Six quantum particles joined as a network of 9 bonds: bounds from springs

Six distinguishable particles of mass 1, except that number 3 has mass 10, move in the three-dimensional continuum at zero total momentum. They are bonded along 13, 23, 24, 25, 34, 36, 45, 46, 56, and H = Σpᵢ²/2mᵢ + Σ_bonds v(r), with ħ = 1. Bound the ground-state energy E for v = √r and v = r⁴.

Bounds are rounded outwards (lower ones down, upper ones up), and the constants in their formulas in the safe direction. Percentages come from the printed numbers.

If the kinetic energy is at least Σap², with each p conjugate to its bond, then E is at least the sum of the lowest levels e(a) of ap² + v. The naive split divides each particle's 1/2m equally among its bonds. Any springs kr²/2 on the bonds give a split that wastes nothing: if their ground state has ⟨r²⟩ = (3/2)D on a bond, then a = kD²/2 and p = Σₗ⟨rₗ·r⟩pₗ/⟨r²⟩ (optimized Hall–Post). In the tables D, a and e are rounded down in turn, and sums count each bond of a row. For k = 1 the normal modes' z = ω² solve (z − 3)(z − 5)(10z³ − 64z² + 100z − 45) = 0, and are 0.858, 1.21, 3, 4.33, 5, so Σω = ΣD ≈ 8.08.
bonds | naive a | D | a
13 | 1/2 + 1/80 = 41/80 | 1.04552 | 0.54655
23, 36 | 1/6 + 1/80 = 43/240 | 0.72628 | 0.26374
24, 46 | 1/6 + 1/8 = 7/24 | 0.95949 | 0.46031
25, 56 | 1/6 + 1/6 = 1/3 | 1.02091 | 0.52112
34 | 1/80 + 1/8 = 11/80 | 0.66121 | 0.21859
45 | 1/8 + 1/6 = 7/24 | 0.95584 | 0.45681

For v = √r, scaling gives e(a) ≥ 1.83339 a^(1/5). The best springs obey k ∝ 1/D^(3/4), solved by iteration (0.05 s) and rounded.
bond | naive e | e at k = 1 | tuned k | D | a | e
13 | 1.603 | 1.62472 | 0.63 | 1.31635 | 0.54582 | 1.62429
23 (×2) | 1.299 | 1.40439 | 0.92 | 0.79316 | 0.28938 | 1.43069
24 (×2) | 1.432 | 1.56987 | 0.72 | 1.09557 | 0.43209 | 1.55013
25 (×2) | 1.471 | 1.60931 | 0.67 | 1.21097 | 0.49126 | 1.59043
34 | 1.232 | 1.35263 | 1 | 0.70881 | 0.25120 | 1.39078
45 | 1.432 | 1.56747 | 0.71 | 1.12672 | 0.45067 | 1.56324
Summing over bonds gives E ≥ 12.671 (naive), 13.71196 (k = 1) and 13.72081 (tuned k). Parabolas α + 0.306 kr²/2 that touch v lie above it, so envelope theory gives Σα + (3/2)Σω ≤ 8.711 + 10.497 × √0.306, and E ≤ 14.518. A Gaussian with variances sD has ⟨H⟩ ≤ 2.6242/s + 11.162 s^(1/4), so E ≤ 13.783 at s = 0.952. Write it as exp(−ρ²/4s). Any function of this hyperradius ρ sees at most −0.69979∇² + 5.7439 √ρ in 15 dimensions, the operator that reproduces those terms, so E ≤ 13.767. A sum of 50 Gaussians reaches 13.744 (14 s).
Thus 13.72081 ≤ E ≤ 13.744. Relative to the best upper bound, the three splits fall short by 7.8%, 0.23% and 0.17%, and the envelope misses by 5.6%. Tuning the springs closes 28% of the gap left at k = 1.

For v = r⁴, scaling gives e(a) ≥ 3.79967 a^(2/3). The best springs obey k ∝ D, solved by iteration (0.05 s) and rounded.
bond | naive e | e at k = 1 | tuned k | D | a | e
13 | 2.433 | 2.5399 | 1 | 1.04599 | 0.54704 | 2.5415
23 (×2) | 1.207 | 1.5626 | 0.76 | 0.79835 | 0.24219 | 1.4763
24 (×2) | 1.671 | 2.2652 | 0.96 | 1.00570 | 0.48548 | 2.3470
25 (×2) | 1.826 | 2.4605 | 1 | 1.04380 | 0.54475 | 2.5344
34 | 1.012 | 1.3787 | 0.7 | 0.73803 | 0.19064 | 1.2586
45 | 1.671 | 2.2537 | 0.94 | 0.98500 | 0.45600 | 2.2510
Summing over bonds gives E ≥ 14.524 (naive), 18.7489 (k = 1) and 18.7665 (tuned k). Parabolas α + 3.41 kr²/2 that touch v lie below it, so envelope theory gives Σα + (3/2)Σω ≥ −5.358 + 11.580 × √3.41, and E ≥ 16.025. A Gaussian with variances sD has ⟨H⟩ ≤ 2.8953/s + 121.29 s², so E ≤ 19.004 at s = 0.229. Functions of its hyperradius see at most −0.77208∇² + 0.47565 ρ⁴ in 15 dimensions, so E ≤ 18.931. A sum of 50 Gaussians reaches 18.841 (2.8 s).
Thus 18.7665 ≤ E ≤ 18.841. Relative to the best upper bound, the three splits fall short by 23%, 0.49% and 0.40%, and the envelope misses by 15%. Tuning the springs closes 19% of the gap left at k = 1.